Bose–Bose mixture on the maple-leaf lattice at filling 3/4 + 1/4

Each site of the infinite maple-leaf lattice (the 3.3.3.3.6 tiling, whose bonds form disjoint hexagons, disjoint triangles and dimers) holds any number of bosons a and b, with n = n_a + n_b. A site has 2 hexagon bonds, 2 triangle bonds and 1 dimer bond.
H = −Σ_hexagon K_ij − Σ_triangle K_ij − Σ_dimer K_ij + Σ u_i, with K_ij = a_i†a_j + b_i†b_j + h.c. and u = 4n_a(n_a − 1) + 4n_b(n_b − 1) + 6n_a n_b.
Bound e, the lowest energy per site at mean density ⟨n_a⟩ = 3/4 and ⟨n_b⟩ = 1/4.

Bounds and percentage ranges are rounded outwards (lower ends down, upper ends up). Gaps and other percentages come from the printed numbers.

Anderson's bound writes H as a sum of overlapping cluster Hamiltonians h, each at least its lowest level. A chemical potential handles the density: replacing u by v = u − 0.33n_a + 0.33n_b shifts e by −0.165. Each h conserves N = Σ n, so small N can be diagonalized (levels at or near the minimum are rounded down, to certified floors). For the tail of large N, h is bounded by a sum of one-site floors, since ±K_ij ≤ n_i + n_j, and minimizing over the composition gives u ≥ (7/2)n² − 4n. Of the coefficients of n_a and n_b, the lower is used for n.
A hexagon bond has h = −K₁₂ + 0.2(v₁ + v₂). On |a, b⟩, |ab, 0⟩ (symmetrized) it is [0, −2; −2, 1.2]. For N = 0…4 the lowest levels, with their (N_a, N_b), are 0, −1.066 (1, 0), −1.4881 (1, 1), −1.314 (2, 1), −0.419 (2, 2). For whole n the floor is 0.7n² − 1.866n ≥ 2n − 5.298 on each end, so h ≥ 2N − 10.596, which is at least −0.596 from N = 5 on.
A triangle bond has the same h as a hexagon bond.
A dimer bond has the same h as a hexagon bond.
So e ≥ 0.165 − 1.4881 − 1.4881 + 1/2 × (−1.4881) ≥ −3.556.

Trial states bound e from above. The best Gutzwiller product of one-site states that was found has probabilities P(0), P(1), … ≈ 0.232, 0.556, 0.192, 0.019, 0.001, <0.001, … with |⟨a⟩| = 0.80 and |⟨b⟩| = 0.47. From its unrounded amplitudes, on-site energy 1.8002 and hopping −4.3379 give e ≤ −2.537. Products of clusters of 2 sites, holding 1/3 of the hexagon bonds and 1/3 of the dimer bonds, give −2.551. Those of 3 sites, holding all the triangle bonds, give −2.570.

In the table, a cluster's bonds first have equal weights within a class, each with its share of its ends. Then each u, n_a, n_b and bond gets its own weight. The chemical potential is optimized for every entry. Sectors up to the listed N (lower for a row's smaller clusters) are certified one by one, on symmetric states, which hold the lowest level by Perron–Frobenius. Gaps from the reweighted bounds to −2.570 are relative to T = 4.34, the size of the hopping energy in the cluster product.
clusters | sites | N ≤ | states in the largest sector | e ≥ (equal) | e ≥ (reweighted) | gap | seconds
bonds | 2, 2, 2 | 18 | 50 | −3.553 | −3.553 | 23% | 3
pairs of adjacent bonds of one class + dimer bonds | 3, 3, 2 | 8 | 117 | −3.292 | −3.263 | 16% | 1
triangles | 3, 3 | 8 | 225 | −3.207 | −3.199 | 14% | 2
two triangles on one bond | 4, 4 | 10 | 3136 | −3.051 | −3.039 | 11% | 6

Once averaged over the lattice's symmetries, a state has the same ⟨n⟩, ⟨u⟩ and ⟨K⟩ throughout each class, and reweighting exploits that. The optimum of the equally weighted two triangles on one bond has these uncertified averages:
part | averages | its best share of the class's u or K
α: 2 sites of degree 3 | ⟨n⟩ = 1.00, ⟨u⟩ = 1.52 | 0.44
β: 2 sites of degree 2 | ⟨n⟩ = 1.00, ⟨u⟩ = 1.42 | 0.17
2 hexagon bonds α–β | ⟨K⟩ = 1.83 | 0.61
1 dimer bond α–α | ⟨K⟩ = 1.80 | 0.90
2 triangle bonds α–β | ⟨K⟩ = 1.79 | 0.46
γ: 1 site of degree 2 | ⟨n⟩ = 1.00, ⟨u⟩ = 1.48 | 0.08
δ: 1 site of degree 3 | ⟨n⟩ = 1.00, ⟨u⟩ = 1.53 | 0.22
ε: 1 site of degree 3 | ⟨n⟩ = 1.00, ⟨u⟩ = 1.51 | 0.06
ζ: 1 site of degree 2 | ⟨n⟩ = 1.00, ⟨u⟩ = 1.37 | 0.03
1 hexagon bond γ–δ | ⟨K⟩ = 1.84 | 0.39
1 dimer bond γ–ε | ⟨K⟩ = 1.82 | 0.10
1 triangle bond δ–ε | ⟨K⟩ = 1.80 | 0.29
1 triangle bond δ–ζ | ⟨K⟩ = 1.79 | 0.25
1 triangle bond ε–ζ | ⟨K⟩ = 1.80 | <0.01
After reweighting, ⟨u⟩ = 1.49 on sites, ⟨K⟩ = 1.82 on hexagon bonds, ⟨K⟩ = 1.81 on dimer bonds and ⟨K⟩ = 1.81 to 1.82 on triangle bonds. Leaving the weights of n, of u or of the bonds unoptimized gives −3.043, −3.050 or −3.047. With all weights free, also making equivalent sites agree on every P(n) up to n = 4 is inconclusive, as that search ended with a weaker bound. Thus −3.039 ≤ e ≤ −2.570, and the Gutzwiller bound is too high by 0.76% to 12% of T.

With the hopping scaled by s, using reweighted triangles:
s | e ≥ | Gutzwiller e ≤
1/4 | −0.275 | −0.001
1/2 | −1.055 | −0.560
3/4 | −2.079 | −1.488
5/4 | −4.364 | −3.646
3/2 | −5.553 | −4.789
2 | −7.972 | −7.136
As e is concave in s, the true hopping energy at s = 1 is at least (−7.972 + 2.57)/1 = −5.402 and at most (−2.57 + 0.275)/0.75 = −3.06.